A sum of squares for the XYZ model on an infinite chain of period two

Each site has a spin ½ with Pauli matrices X, Y, Z, and a string is a product of these. H is the sum of h over all shifts of the site numbers by multiples of 2. Enclose the ground-state energy per cell, e₀, for
  (a) h = X₁X₂ + 3X₂X₃ + Y₁Y₂ + Y₂Y₃ + 4Z₁Z₂ + 4Z₂Z₃
  (b) h = X₁X₂ + X₂X₃ − 3Y₁Y₂ + 2Y₂Y₃ + Z₁Z₂ + 3Z₂Z₃

Bounds are rounded outwards (lower ones down, upper ones up). Unless stated otherwise, percentages come from the rounded numbers as printed.

(a) Giving each term its own lowest eigenvalue, e₀ ≥ −14. The aim is to write the energy as a constant plus squares A†A, whose means cannot be negative. H is unchanged by shifts. Average the ground state over them, and write ≃ between operators that then have equal means. In A†A, two strings with real coefficients leave a cross term only if they commute, and a relative factor i reverses that. Take
  A₁ = 7 + 2Z₂Z₃ + 6Z₃Z₄ + iZ₁Y₂X₃ − iZ₁X₂Y₃ + 6iZ₃Y₄X₅
    A₁†A₁ = 127 + 26Z₂Z₃ + 84Z₃Z₄ + 24Z₂Z₄ − 12Z₁Y₂Y₃Z₄ − 12Z₁X₂X₃Z₄ + 72X₄X₅ ≃ 127 + 26Z₂Z₃ + 84Z₁Z₂ + 24Z₂Z₄ − 12Z₁Y₂Y₃Z₄ − 12Z₁X₂X₃Z₄ + 72X₂X₃
  A₂ = 12 + X₁X₂ + 3X₂X₃ + Y₁Y₂ + 3Y₂Y₃ + 2Z₁Z₂ + 6Z₂Z₃ − iY₁X₂Z₃ + iX₁Y₂Z₃ + 2iY₂X₃Z₄ − 2iX₂Y₃Z₄ − Z₁Z₃
    A₂†A₂ = 215 + 34X₁X₂ + 36X₂X₃ + 34Y₁Y₂ + 36Y₂Y₃ + 32Z₁Z₂ + 110Z₂Z₃ + 4Z₁Z₃ − 24Z₂Z₄ + 24Z₃Z₄ + 12Z₁X₂X₃Z₄ + 12Z₁Y₂Y₃Z₄ ≃ 215 + 34X₁X₂ + 36X₂X₃ + 34Y₁Y₂ + 36Y₂Y₃ + 56Z₁Z₂ + 110Z₂Z₃ + 4Z₁Z₃ − 24Z₂Z₄ + 12Z₁X₂X₃Z₄ + 12Z₁Y₂Y₃Z₄
Let W = A₁†A₁ + A₂†A₂, and compare it with the energy term by term:
operator | coefficient in W | in 36h
X₁X₂ | 34 | 36
X₂X₃ | 72 + 36 = 108 | 108
Y₁Y₂ | 34 | 36
Y₂Y₃ | 36 | 36
Z₁Z₂ | 84 + 56 = 140 | 144
Z₂Z₃ | 26 + 110 = 136 | 144
Z₂Z₄ | 24 − 24 = 0 | 0
Z₁Y₂Y₃Z₄ | −12 + 12 = 0 | 0
Z₁X₂X₃Z₄ | −12 + 12 = 0 | 0
Z₁Z₃ | 4 | 0
1 | 127 + 215 = 342 | 0
So 36h ≃ W − 342 + 2X₁X₂ + 2Y₁Y₂ + 4Z₁Z₂ + 8Z₂Z₃ − 4Z₁Z₃. As ⟨W⟩ ≥ 0 and no string's mean exceeds 1 in size, e₀ ≥ (−342 − 2 − 2 − 4 − 8 − 4)/36 = −181/18 ≥ −10.0556.

For an upper bound, take the state (unnormalized, with Z = 1 on ↑), repeated every two sites:
  |↑↓⟩ − 4|↓↑⟩ on sites 2 and 3, with ⟨X₂⟩ = ⟨Y₂⟩ = ⟨X₃⟩ = ⟨Y₃⟩ = 0, ⟨Z₂⟩ = −15/17, ⟨Z₃⟩ = 15/17, ⟨X₂X₃⟩ = ⟨Y₂Y₃⟩ = −8/17, ⟨Z₂Z₃⟩ = −1
A term's mean is the product of its parts' means in the blocks. This gives ⟨h⟩ = 3·(−8/17) − 8/17 + 4·(15/17)·(−15/17) + 4·(−1) = −2600/289 ≤ −8.9965.

Hence −10.0556 ≤ e₀ ≤ −8.9965, a gap of 12% of the trial energy's depth below the spectrum's mean (at 0). A ring of 12 sites gives −9.332 (uncertified). Of the unrounded lower bound's slack in that ring, in shares rounded to add up, the squares in turn hold 43%, 33%, and the leftover terms 24%.

(b) Term by term, e₀ ≥ −11. Average as before. Take
  A₁ = 4 + X₄X₅ − 3Y₃Y₄ + 2Y₄Y₅ + Z₃Z₄ − 2iZ₂X₃Y₄
    A₁†A₁ = 35 + 8X₄X₅ − 24Y₃Y₄ + 16Y₄Y₅ + 8Z₃Z₄ − 4Z₄Z₅ + 4Z₂X₃Z₄X₅ − 12Y₃Y₅ + 6X₃X₄ + 12Z₂Z₃ ≃ 35 + 8X₂X₃ − 24Y₁Y₂ + 16Y₂Y₃ + 8Z₁Z₂ + 8Z₂Z₃ + 4Z₂X₃Z₄X₅ − 12Y₁Y₃ + 6X₁X₂
  A₂ = 8 + 10Z₂Z₃ − 6iY₁Z₂X₃ + iX₁Y₂Z₃ − 2iY₃Z₄X₅
    A₂†A₂ = 205 + 160Z₂Z₃ + 120Y₁Y₃ + 20X₁X₂ − 40Z₂X₃Z₄X₅
Let W = 10A₁†A₁ + A₂†A₂:
operator | in W | in 80h
X₁X₂ | 10·6 + 20 = 80 | 80
X₂X₃ | 10·8 = 80 | 80
Y₁Y₂ | 10·(−24) = −240 | −240
Y₂Y₃ | 10·16 = 160 | 160
Z₁Z₂ | 10·8 = 80 | 80
Z₂Z₃ | 10·8 + 160 = 240 | 240
Z₂X₃Z₄X₅ | 10·4 − 40 = 0 | 0
Y₁Y₃ | 10·(−12) + 120 = 0 | 0
1 | 10·35 + 205 = 555 | 0
So 80h ≃ W − 555. As ⟨W⟩ ≥ 0, e₀ ≥ −111/16 = −6.9375.

For an upper bound, take these blocks side by side, repeated every four sites:
  −i|↑↑⟩ − 2|↑↓⟩ + 2|↓↑⟩ − i|↓↓⟩ on sites 2 and 3, with ⟨X₂⟩ = ⟨Z₂⟩ = ⟨X₃⟩ = ⟨Z₃⟩ = 0, ⟨Y₂⟩ = 4/5, ⟨Y₃⟩ = −4/5, ⟨X₂X₃⟩ = ⟨Z₂Z₃⟩ = −3/5, ⟨Y₂Y₃⟩ = −1
  i|↑↑⟩ − 2|↑↓⟩ + 2|↓↑⟩ + i|↓↓⟩ on sites 4 and 5, with ⟨X₄⟩ = ⟨Z₄⟩ = ⟨X₅⟩ = ⟨Z₅⟩ = 0, ⟨Y₄⟩ = −4/5, ⟨Y₅⟩ = 4/5, ⟨X₄X₅⟩ = ⟨Z₄Z₅⟩ = −3/5, ⟨Y₄Y₅⟩ = −1
The terms of h and of its shift by 2 give e₀ ≤ [−3/5 − 3·(4/5)·(4/5) + 2·(−1) + 3·(−3/5) − 3/5 − 3·(−4/5)·(−4/5) + 2·(−1) + 3·(−3/5)]/2 = −6.32.

Hence −6.9375 ≤ e₀ ≤ −6.32, a gap of 9.8% of the trial energy's depth below the spectrum's mean (at 0). A ring of 12 sites gives −6.668. The squares hold 55%, 45%.